Uncertainty principles compared for a Coulomb-plus-quadratic potential in three dimensions

(a) A particle in three dimensions has H = −∇² + V with V = r²/2 − 1/r (ħ²/2m = 1). E₀ is its lowest energy with angular momentum ℓ = 1. Find which inequalities for the kinetic energy T bound E₀, and how well.
(b) As in (a), with V = r²/2 − 10/r.

Bounds are rounded outwards (lower ones down, upper ones up). Gaps and percentages come from the rounded numbers as printed.

(a) Writing ψ = rYf(r), with Y a spherical harmonic, makes f a radial function in 5 dimensions, with ∇²f = f″ + 4f′/r and weight r⁴.

The radial field r^q has divergence (q + 4)r^(q − 1), so Cauchy–Schwarz gives 4T⟨r^(2q)⟩ ≥ (q + 4)²⟨r^(q − 1)⟩². The power means ⟨r^k⟩^(1/k) grow with k.

Hardy, q = −1. T ≥ (9/4)⟨1/r²⟩, so H ≥ U = r²/2 − 1/r + 9/(4r²), and
  r²(U − 101/72) = r⁴/2 − 101r²/72 − r + 9/4 = (r − 4/3)²(r²/2 + 4r/3 + 91/72) + 1/324 ≥ 0
gives E₀ ≥ 101/72 > 1.4027.

Coulomb, q = 0. With s = 1/⟨1/r⟩, T ≥ 4/s², while ⟨r²⟩ ≥ s² and ⟨1/r⟩ = 1/s. So ⟨H⟩ ≥ F = s²/2 − 1/s + 4/s², and
  s²(F − 221/100) = s⁴/2 − 221s²/100 − s + 4 = (1/2)(s² − 5/2)² + (2/7)(s − 7/4)² + 3s²/700 ≥ 0
gives E₀ ≥ 221/100 = 2.21.

Heisenberg, q = 1. With s = √⟨r²⟩, T ≥ 25/(4s²). But ⟨1/r⟩ ≥ 1/s points the wrong way for −1/r, so the minimum of s²/2 − 1/s + 25/(4s²), about 2.993, is not shown to be a bound. Numerically it lies above E₀.

Sharing T. A share α holds off the attraction, as αT − ⟨1/r⟩ ≥ −1/(16α) by q = 0, and the rest uses q = 1, with s = √⟨r²⟩ and T ≥ 25/(4s²). The best share is near 0.18. For α = 1/6 the rest is at least F = s²/2 + 125/(24s²), and
  s²(F − 129/40) = s⁴/2 − 129s²/40 + 125/24 = (1/2)(s² − 129/40)² + 77/9600 ≥ 0
gives E₀ ≥ −3/8 + 129/40 = 57/20 = 2.85.

Upper bound. The mean energy of any trial state is at least E₀. The state f = e^(−a²r²/2) has ⟨rⁿ⁺²⟩/⟨rⁿ⟩ = (n + 5)/(2a²) and ⟨r⟩ = 8/(3√π·a), and kinetic energy 5a²/2. So ⟨H⟩ = 5a²/2 + 5/(4a²) − 4a/(3√π), which has a minimum near a = 0.881, and a = 7/8 gives E₀ ≤ 245/128 + 80/49 − 7/(6√π) < 2.8885.

So 2.8500 ≤ E₀ ≤ 2.8885, a gap of 2.0% of the kinetic energy (1.95). Numerically (uncertified) E₀ ≈ 2.88425. On the same scale the lower bounds 1.4027, 2.2100 and 2.8500 miss it by 76%, 35% and 1.8%, and the upper by 0.22%.

(b) Hardy, q = −1. T ≥ (9/4)⟨1/r²⟩, so H ≥ U = r²/2 − 10/r + 9/(4r²), and
  r²(U + 100/9) = r⁴/2 + 100r²/9 − 10r + 9/4 = (100/9)(r − 9/20)² + r⁴/2 ≥ 0
gives E₀ ≥ −100/9 > −11.112.

Coulomb, q = 0. With s = 1/⟨1/r⟩, T ≥ 4/s², while ⟨r²⟩ ≥ s² and ⟨1/r⟩ = 1/s. So ⟨H⟩ ≥ F = s²/2 − 10/s + 4/s², and
  s²(F + 119/20) = s⁴/2 + 119s²/20 − 10s + 4 = (1/2)(s² − 3/5)² + (131/20)(s − 100/131)² + 21/6550 ≥ 0
gives E₀ ≥ −119/20 = −5.95.

Heisenberg, q = 1. With s = √⟨r²⟩, T ≥ 25/(4s²). But ⟨1/r⟩ ≥ 1/s points the wrong way for −10/r, so the minimum of s²/2 − 10/s + 25/(4s²), about −3.321, is not shown to be a bound. Numerically it lies above E₀.

Sharing T. A share α holds off the attraction, as αT − 10⟨1/r⟩ ≥ −25/(4α) by q = 0, and the rest uses q = 1, with s = √⟨r²⟩ and T ≥ 25/(4s²). The best share is near 0.94. For α = 15/16 the rest is at least F = s²/2 + 25/(64s²), and
  s²(F − 7/8) = s⁴/2 − 7s²/8 + 25/64 = (1/2)(s² − 7/8)² + 1/128 ≥ 0
gives E₀ ≥ −20/3 + 7/8 = −139/24 > −5.792.

Upper bound. The state f = e^(−ar) has ⟨rⁿ⁺¹⟩/⟨rⁿ⟩ = (n + 5)/(2a), and kinetic energy a². So ⟨H⟩ = a² + 15/(4a²) − 5a, which has a minimum near a = 2.69, and a = 8/3 gives E₀ ≤ 64/9 + 135/256 − 40/3 = −13121/2304 < −5.694.

A more flexible state does better. Take f = (1 − 3r/10)φ with φ = e^(−9r/4), so that f′/φ = 27r/40 − 51/20. Averaging over the normalized φ², ⟨rⁿ⁺¹⟩/⟨rⁿ⟩ = 2(n + 5)/9, so ⟨1/r⟩ = 9/8, ⟨r⟩ = 10/9, ⟨r²⟩ = 40/27, ⟨r³⟩ = 560/243 and ⟨r⁴⟩ = 8960/2187. Then
  norm = ⟨9r²/100 − 3r/5 + 1⟩ = 2/15 − 2/3 + 1 = 7/15
  kinetic = ⟨729r²/1600 − 1377r/400 + 2601/400⟩ = 27/40 − 153/40 + 2601/400 = 1341/400
  potential = ⟨9r⁴/200 − 3r³/10 + r²/2 − 9r/10 + 6 − 10/r⟩ = 224/1215 − 56/81 + 20/27 − 1 + 6 − 45/4 = −29239/4860
and E₀ ≤ (1341/400 − 29239/4860)/(7/15) < −5.708.

So −5.792 ≤ E₀ ≤ −5.708, a gap of 1.2% of the kinetic energy (7.20). Numerically (uncertified) E₀ ≈ −5.7096. On the same scale the lower bounds −11.112, −5.950 and −5.792 miss it by 75%, 3.3% and 1.1%, and the upper bounds −5.694 and −5.708 by 0.22% and 0.022%.